The three lowest ⁴Pᵉ levels of Fe²³⁺, by Lehmann's method

Fe²³⁺ has three electrons around a clamped point nucleus of charge Z = 26. In the continuum, H = Σᵢ(pᵢ²/2 − 26/rᵢ) + Σᵢ<ⱼ 1/rᵢⱼ hartree. The sector ⁴Pᵉ has spin 3/2, L = 1 and even parity, with multiplets at E₁ ≤ E₂ ≤ …. Enclose E₁, E₂ and E₃.

Bounds and ranges are rounded outwards (lower ends down, upper ends up), with c and η rounded up. Gaps and the last table's ranges come from the printed numbers.

For a large nuclear charge Z, first-order perturbation theory gives:
order as Z → ∞ | configuration | energy | at Z = 26
1 | 1s2p² | −(3/4)Z² + 0.6155Z | −491.00
2 | 1s2p3p | −(49/72)Z² + 0.4264Z | −448.97
3 | 1s2p4p | −(21/32)Z² + 0.3413Z | −434.75
4 | 1s2p5p | −(129/200)Z² + 0.3009Z | −428.20

Lehmann's method needs a proved count of the ⁴Pᵉ levels below some ρ. Bazley's inequality 1/r₁₂ ≥ P(P r₁₂ P)⁻¹P gives solvable Hamiltonians below H, where P projects on pairs from a set of hydrogenic and compact Slater-type orbitals. All omitted orbitals of each l are lowered to the first of them (marked ≥) and feel no repulsion, so the lowest state that uses one is infinitely degenerate, and caps every bound.
orbitals | states | cap (core + omitted orbitals) | E₁ ≥ | E₂ ≥ | E₃ ≥ | E₄ ≥
no repulsion | – | – | −507 | −460.056 | −443.625 | −436.02
1s, 2p–5p | 10 | ³P° + ≥6p at −426.786 | −493.032 | −450.489 | −436.001 | −429.362
1s, 2p–6p + 5 compact | 137 | ³P° + ≥7p at −423.672 | −491.510 | −449.412 | −435.083 | −428.507
1s, 2p–7p + 25 compact | 2811 | ³P° + ≥8p at −421.999 | −491.342 | −449.223 | −434.945 | −428.357
1s, 2p–9p, 3d–4d + 25 compact | 4410 | ³P° + ≥10p at −420.096 | −491.341 | −449.221 | −434.937 | −428.352

From above, 500 Gaussians exp(−Σ aᵢⱼ rᵢ·rⱼ) times one component of u × v, with u and v linear in the rᵢ, projected on ⁴Pᵉ, give E₁ ≤ −491.310842, E₂ ≤ −449.20317 and E₃ ≤ −434.9217. E₁ and E₂ are at least 42 apart; E₂ and E₃ are at least 14 apart; E₃ and E₄ are at least 6.5 apart. So exactly three levels lie below ρ = −428.352.

If (H − x)(H − ρ)/(H + c) is negative on a j-dimensional trial space, with H + c > 0, at least j levels lie between x and ρ. For normalized Ritz vectors ψᵢ with values Uᵢ, the inverse is needed only on Rᵢ = (H − Uᵢ)ψᵢ, and only from above (Goerisch). Split H into kinetic and potential energy, T + V. In this sector H ≥ −491.341, so a dilation gives 0.74T + V ≥ −491.341/0.74. Hence H + c ≥ 0.26(T + 40) for c = 675 ≥ 0.26 × 40 + 491.341/0.74. Heat kernels then give a matrix η ≥ ⟨Rᵢ,(T + 40)⁻¹Rⱼ⟩. As (ρ + c)/0.26 ≤ 949, level i loses about 949ηᵢᵢ/(ρ − Uᵢ) while that is well below the spacings. Otherwise a higher vector's loss can drag down the levels beneath it. The proved bounds solve the whole 3×3 problem, in ball arithmetic.
20 Gaussians (0.9 s):
  U₁ = −490.455, ‖R₁‖² = 55800, η₁₁ = 0.648, proved E₁ ≥ −529.9
  U₂ = −447.919, ‖R₂‖² = 58300, η₂₂ = 0.987, proved E₂ ≥ −499.8
  U₃ = −433.836, ‖R₃‖² = 58200, η₃₃ = 0.901, proved E₃ ≥ −485.3
60 Gaussians (3.3 s):
  U₁ = −491.294, ‖R₁‖² = 12000, loss ≈ 949 × 0.0165/62.9 = 0.25, proved E₁ ≥ −491.543
  U₂ = −449.175, ‖R₂‖² = 13200, loss ≈ 949 × 0.0253/20.8 = 1.2, proved E₂ ≥ −450.33
  U₃ = −434.885, ‖R₃‖² = 19300, loss ≈ 949 × 0.0322/6.53 = 4.7, proved E₃ ≥ −439.46
200 Gaussians (19 s):
  U₁ = −491.31066, ‖R₁‖² = 2160, loss ≈ 949 × 2.28×10⁻⁴/63.0 = 0.0034, proved E₁ ≥ −491.31409
  U₂ = −449.2029, ‖R₂‖² = 2220, loss ≈ 949 × 3.34×10⁻⁴/20.9 = 0.015, proved E₂ ≥ −449.2182
  U₃ = −434.9214, ‖R₃‖² = 2310, loss ≈ 949 × 4.11×10⁻⁴/6.57 = 0.059, proved E₃ ≥ −434.9807
500 Gaussians (100 s):
  U₁ = −491.310842, ‖R₁‖² = 422, loss ≈ 949 × 2.45×10⁻⁵/63.0 = 3.7×10⁻⁴, proved E₁ ≥ −491.311212
  U₂ = −449.20317, ‖R₂‖² = 431, loss ≈ 949 × 5.79×10⁻⁵/20.9 = 0.0026, proved E₂ ≥ −449.20582
  U₃ = −434.9217, ‖R₃‖² = 672, loss ≈ 949 × 7.40×10⁻⁵/6.57 = 0.011, proved E₃ ≥ −434.9324

Lower bounds with 500 Gaussians, and gaps relative to binding energies of about 74.6, 32.5 and 18.2:
method | E₁ | E₂ | E₃
comparison Hamiltonian | −491.341 (0.040%) | −449.221 (0.055%) | −434.937 (0.084%)
Lehmann without the weight 1/(H + c) | −539.4 (64%) | −497.6 (149%) | −468.3 (183%)
one vector, ρ = the next comparison level | −491.311346 (0.00068%) | −449.20693 (0.012%) | −434.9324 (0.059%)
one vector, ρ = the bound just proved for the level above | −491.311345 (0.00067%) | −449.20693 (0.012%) | −434.9324 (0.059%)
all three vectors together | −491.311212 (0.00050%) | −449.20582 (0.0082%) | −434.9324 (0.059%)
For E₁, moving ρ from −449.221 to −428.352 by including the higher vectors narrows the gap by a factor of 1.4.

A core with L = 0 and even parity can't couple with a free electron to Pᵉ. The ⁴Pᵉ continuum starts at the lowest ³P° level of Fe²⁴⁺, which a separate calculation puts in [−416.70507, −416.70471]. The best enclosures follow, with each binding energy also written as 288/ν². The last two columns are the trial states', and uncertified.
i | Eᵢ | Eᵢ − E₁ | binding | ν | ⟨Σrᵢ⟩ | repulsion
1 | [−491.311212, −491.310842] | 0 | [74.60577, 74.60651] | [1.9647526, 1.9647624] | 0.460 | 15.37
2 | [−449.20582, −449.20317] | [42.1050, 42.1081] | [32.4981, 32.5012] | [2.97677, 2.97693] | 0.769 | 10.62
3 | [−434.9324, −434.9217] | [56.378, 56.390] | [18.216, 18.228] | [3.9749, 3.9763] | 1.20 | 8.532